Diamagnetism and the Landau bound combined

(a) A particle in the plane has H = Π² + V, where Π = p − A and ħ = 2m = 1. The field curl A is B = 3r/2 + 6, and V = r⁴/2 + r². Enclose its lowest energy E₀ over all angular momenta.
(b) As in (a), with V = r⁴ + r².
(c) As in (a), with V = 3r⁴ + r².

Bounds are rounded outwards (lower ones down, upper ones up). Gaps and percentages come from the rounded numbers as printed.

(a) As [Π₁, Π₂] = iB, Π² − B is a square. By the diamagnetic inequality also Π² ≥ div W − W² for any radial field W, with div W = W′ + W/r. Mixing them in shares θ and 1 − θ gives H ≥ U = V + θB + (1 − θ)(div W − W²).

θ = 1 has U = r⁴/2 + r² + 3r/2 + 6, and so E₀ ≥ 6.

θ = 0 with W = 3r/2 has
  U = r⁴/2 + r² + (3 − 9r²/4) = r⁴/2 − 5r²/4 + 3
  U − 11/5 = r⁴/2 − 5r²/4 + 4/5 = (1/2)(r² − 5/4)² + 3/160 ≥ 0
so E₀ ≥ 11/5 = 2.2.

θ = 9/10 with W = 19r/4 + 1/4 has
  U = r⁴/2 + r² + (9/10)(3r/2 + 6) + (1/10)(−361r²/16 − 19r/8 + 151/16 + 1/(4r)) = r⁴/2 − 201r²/160 + 89r/80 + 203/32 + 1/(40r)
  r(U − 166/25) = r⁵/2 − 201r³/160 + 89r²/80 − 237r/800 + 1/40 = (r − 1/5)²[(1/2)r(r − 2/3)² + (13/15)(r − 5/6)² + 187r/7200 + 5/216] + r²/1000 + r/625 ≥ 0
so E₀ ≥ 166/25 = 6.64.

Upper bound. Take A azimuthal, of size r²/2 + 3r. Radial states see the potential 3r⁴/4 + 3r³ + 10r². The state ψ = e^(−a²r²/2) has ⟨rⁿ⁺²⟩/⟨rⁿ⟩ = (n + 2)/(2a²) and ⟨r⟩ = √π/(2a), and kinetic energy a². So ⟨H⟩ = a² + 3/(2a⁴) + 9√π/(4a³) + 10/a², which has a minimum near a = 1.93, and a = 19/10 gives E₀ ≤ 361/100 + 15000/130321 + 2250√π/6859 + 1000/361 < 7.077.

So 6.640 ≤ E₀ ≤ 7.077, a gap of 6.5% of ⟨Π²⟩ (6.73). Numerically (uncertified) E₀ ≈ 7.0692. On the same scale the lower bounds 6.000, 2.200 and 6.640 miss it by 16%, 72% and 6.4%, and the upper by 0.12%.

(b) θ = 1 has U = r⁴ + r² + 3r/2 + 6, and so E₀ ≥ 6.

θ = 0 with W = r²/4 + 3r/2 has
  U = r⁴ + r² + (−r⁴/16 − 3r³/4 − 9r²/4 + 3r/4 + 3) = 15r⁴/16 − 3r³/4 − 5r²/4 + 3r/4 + 3
  U − 5/2 = 15r⁴/16 − 3r³/4 − 5r²/4 + 3r/4 + 1/2 = r(r − 6/5)²(15r/16 + 3/2) + (r − 141/200)² + 119/40000 ≥ 0
so E₀ ≥ 5/2 = 2.5.

θ = 9/10 with W = 5r + 1/6 has
  U = r⁴ + r² + (9/10)(3r/2 + 6) + (1/10)(−25r² − 5r/3 + 359/36 + 1/(6r)) = r⁴ − 3r²/2 + 71r/60 + 2303/360 + 1/(60r)
  r(U − 53/8) = r⁵ − 3r³/2 + 71r²/60 − 41r/180 + 1/60 = (r − 1/6)²[r(r − 1/2)² + (4/3)(r − 5/8)² + 19/240] + 11r²/108 + 5r/432 ≥ 0
so E₀ ≥ 53/8 = 6.625.

Upper bound. Take A azimuthal, of size r²/2 + 3r. Radial states see the potential 5r⁴/4 + 3r³ + 10r². The state ψ = e^(−a²r²/2) has ⟨rⁿ⁺²⟩/⟨rⁿ⟩ = (n + 2)/(2a²) and ⟨r⟩ = √π/(2a), and kinetic energy a². So ⟨H⟩ = a² + 5/(2a⁴) + 9√π/(4a³) + 10/a², which has a minimum near a = 1.95, and a = 2 gives E₀ ≤ 4 + 5/32 + 9√π/32 + 5/2 = 213/32 + 9√π/32 < 7.155.

So 6.625 ≤ E₀ ≤ 7.155, a gap of 7.9% of ⟨Π²⟩ (6.74). Numerically (uncertified) E₀ ≈ 7.1388. On the same scale the lower bounds 6.000, 2.500 and 6.625 miss it by 17%, 69% and 7.6%, and the upper by 0.24%.

(c) θ = 1 has U = 3r⁴ + r² + 3r/2 + 6, and so E₀ ≥ 6.

θ = 0 with W = 2r has
  U = 3r⁴ + r² + (4 − 4r²) = 3r⁴ − 3r² + 4
  U − 13/4 = 3r⁴ − 3r² + 3/4 = 3(r² − 1/2)² ≥ 0
so E₀ ≥ 13/4 = 3.25.

θ = 9/10 with W = 23r/4 + 1/4 has
  U = 3r⁴ + r² + (9/10)(3r/2 + 6) + (1/10)(−529r²/16 − 23r/8 + 183/16 + 1/(4r)) = 3r⁴ − 369r²/160 + 17r/16 + 1047/160 + 1/(40r)
  r(U − 67/10) = 3r⁵ − 369r³/160 + 17r²/16 − 5r/32 + 1/40 = (r − 1/2)²[(81/640)(r − 8/9)² + 3r³ + 1807r²/640] + r⁴/20 + 19r³/160 ≥ 0
so E₀ ≥ 67/10 = 6.7.

Upper bound. Take A azimuthal, of size r²/2 + 3r. Radial states see the potential 13r⁴/4 + 3r³ + 10r². The state ψ = e^(−a²r²/2) has ⟨rⁿ⁺²⟩/⟨rⁿ⟩ = (n + 2)/(2a²) and ⟨r⟩ = √π/(2a), and kinetic energy a². So ⟨H⟩ = a² + 13/(2a⁴) + 9√π/(4a³) + 10/a², which has a minimum near a = 2.01, and a = 2 gives E₀ ≤ 4 + 13/32 + 9√π/32 + 5/2 = 221/32 + 9√π/32 < 7.405.

So 6.700 ≤ E₀ ≤ 7.405, a gap of 10% of ⟨Π²⟩ (6.78). Numerically (uncertified) E₀ ≈ 7.3951. On the same scale the lower bounds 6.000, 3.250 and 6.700 miss it by 21%, 61% and 10%, and the upper by 0.15%.